Is there a gap in a qubit chain with the moves 001 ↔ 010 ↔ 100 and 011 ↔ 101?

Each site of an infinite chain has the states |0⟩, |1⟩, and H = Σhᵢ, where hᵢ acts on 3 consecutive sites as P₁ + 2P₂ + P₃, with orthogonal projectors on
P₁: 3|001⟩ − 2|010⟩ + |100⟩
P₂: |011⟩ − 2|101⟩
P₃: |111⟩
Bound Δ, the infimum of the positive spectrum over all finite defects and domain walls between zero-energy states.

All bounds are rounded outwards (lower ones down, upper ones up). The percentage width comes from the printed bounds, as does the percentage after “at least”, which is rounded down.

The moves conserve the count N(1). Up to period 3, the repeating pattern on which no term acts is 0.

Upper bounds. H maps a finite defect in such patterns only to other shapes and positions of it, and any positive level among these is at least Δ (z is the Bloch phase per step, tried at ±1). A search of hundreds of defects for low levels gave this example:
- …000 1 000… only hops, in steps of 1. On it 14H = 14 − 8z − 8z⁻¹ + 3z² + 3z⁻². At z = 1 this is 2/7.

On 4 sites, h₁+h₂ splits the strings on which it acts into connected classes:
0001 0010 0100 1000: [[9,−6,3,0], [−6,13,−8,3], [3,−8,5,−2], [0,3,−2,1]]/14, eigenvalues 0 (×2), 3/7, 11/7
0011 0101 0110 1001 1010 1100: [[73,−86,0,15,0,0], [−86,132,0,−10,0,0], [0,0,28,0,−56,0], [15,−10,0,50,−30,15], [0,0,−56,−30,132,−10], [0,0,0,15,−10,5]]/70, characteristic polynomial x²(4900x⁴ − 29400x³ + 54375x² − 30600x + 3636), eigenvalues 0 (×2), 0.161, 0.705, 2.34, 2.80
0111 1011 1101: [[7,−4,0], [−4,10,−4], [0,−4,8]]/5, characteristic polynomial 25x³ − 125x² + 174x − 64, eigenvalues 0.585, 1.50, 2.91
1110: 1
1111: 2

On 5 sites, h₁+h₂+h₃ has these classes:
00001 00010 00100 01000 10000: [[9,−6,3,0,0], [−6,13,−8,3,0], [3,−8,14,−8,3], [0,3,−8,5,−2], [0,0,3,−2,1]]/14, characteristic polynomial x²(14x − 11)(98x² − 217x + 55), eigenvalues 0 (×2), (31 − √521)/28, 11/14, (31 + √521)/28
the 10 strings connected to 00011: eigenvalues 0, 0.0167, 0.165, 0.303, 0.423, …
the 10 strings connected to 00111: eigenvalues 0.343, 0.505, 0.685, 0.761, …
01111 10111 11011 11101: [[12,−4,0,0], [−4,15,−4,0], [0,−4,10,−4], [0,0,−4,13]]/5, characteristic polynomial (x − 2)(x − 3)(25x² − 125x + 108), eigenvalues (25 − √193)/10, 2, 3, (25 + √193)/10
11110: 2
11111: 3

A short certificate, checked exactly, is M = 0.13{h₁,h₂} + 0.28{h₂,h₃} + 0.35{h₃,h₄} + 0.24{h₄,h₅} + 0.12{h₁,h₃} + 0.45{h₂,h₄} + 0.43{h₃,h₅} + 0.4{h₁,h₄} + 0.6{h₂,h₅} + {h₁,h₅} + ΣᵢΣ_P aᵢ(P) g(P) Pᵢ ≥ 0, where h = Σg(P) P:
projector | g | a₁, a₂, a₃, a₄, a₅ | g − Σa
P₁ | 1 | 0.07, 0.2, 0.23, 0.29, 0.13 | 0.08
P₂ | 2 | 0.2, 0.5, 0.75, 0.4, 0.07 | 0.08
P₃ | 1 | 0.2, 0.3, 0.2, 0.4, −0.18 | 0.08
The anticommutators have total weight 1 at each distance up to 4, as in H², and farther terms commute and have products ≥ 0. So the translates of M add up to at most H² − 0.08H, and Δ ≥ 0.08.

Lower bounds. Let εₘ be the least nonzero level of m consecutive terms with open ends. Terms more than 2 apart commute, so their products are ≥ 0, and ‖h‖ ≤ 2. Squaring the block and adding its translates, as Knabe did, then gives Δ ≥ (mεₘ − 2² × 2)/(m − 2), which no length below makes positive. More flexibly, a semidefinite program makes Σᵢⱼhᵢhⱼ/(m − |i − j|) − γΣhᵢ/m + Y⊗1 − 1⊗Y ≥ 0 on the block, where Y acts on the excited states of m − 1 terms, within each class of strings that they connect. Over all translates Y cancels and only distant products are missing, so H² ≥ γH and Δ ≥ γ.
m | largest matrix | εₘ ≥ | in the class of | unknowns in Y | γ | seconds
3 | 10 | 0.0167 | 00011 | 21 | fails (≈ −0.96) | 0.02
4 | 20 | 0.0167 | 000011 | 118 | 0.172 | 0.04
5 | 35 | 0.0168 | 0000011 | 462 | 0.190 | 0.1
6 | 70 | 0.0168 | 00000011 | 1739 | 0.190 | 0.9
7 | 126 | 0.0168 | 000000011 | 6512 | 0.190 | 20
8 | 252 | 0.0168 | 0000000011 | – | not run | 0.08

What mattered at m = 6. Each version of that inequality is limited by a worst block state (uncertified), whose products at distance 0, 1, … add up to about the best γ, in units of its energy. With Y = 0 it has 32, 15, 51, 2, <1, <1% of its energy on successive terms, whereas Y forces equal shares.
version | % of its energy in the leading parts of h | products by distance | γ
Y = 0 | P₁: 63, P₂: 37 | 1.369, −0.657, −1.222, 0.069, 0.010, 0.001 | none
no products beyond distance 2 | P₁: 100, the rest: <1 | 1.003, −0.525, −0.565 | none
full | P₁: 100 | 1.000, −0.762, −0.048, ≈0, ≈0, ≈0 | 0.190

So 0.190 ≤ Δ ≤ 2/7, a width of 34% of the upper bound. The level ε₈ ≤ 0.0169, with 27, 24, 47, 1, 1, <1, ≈0, ≈0% of its energy on successive terms, lies at least 91% below Δ: the ends put it inside the bulk gap.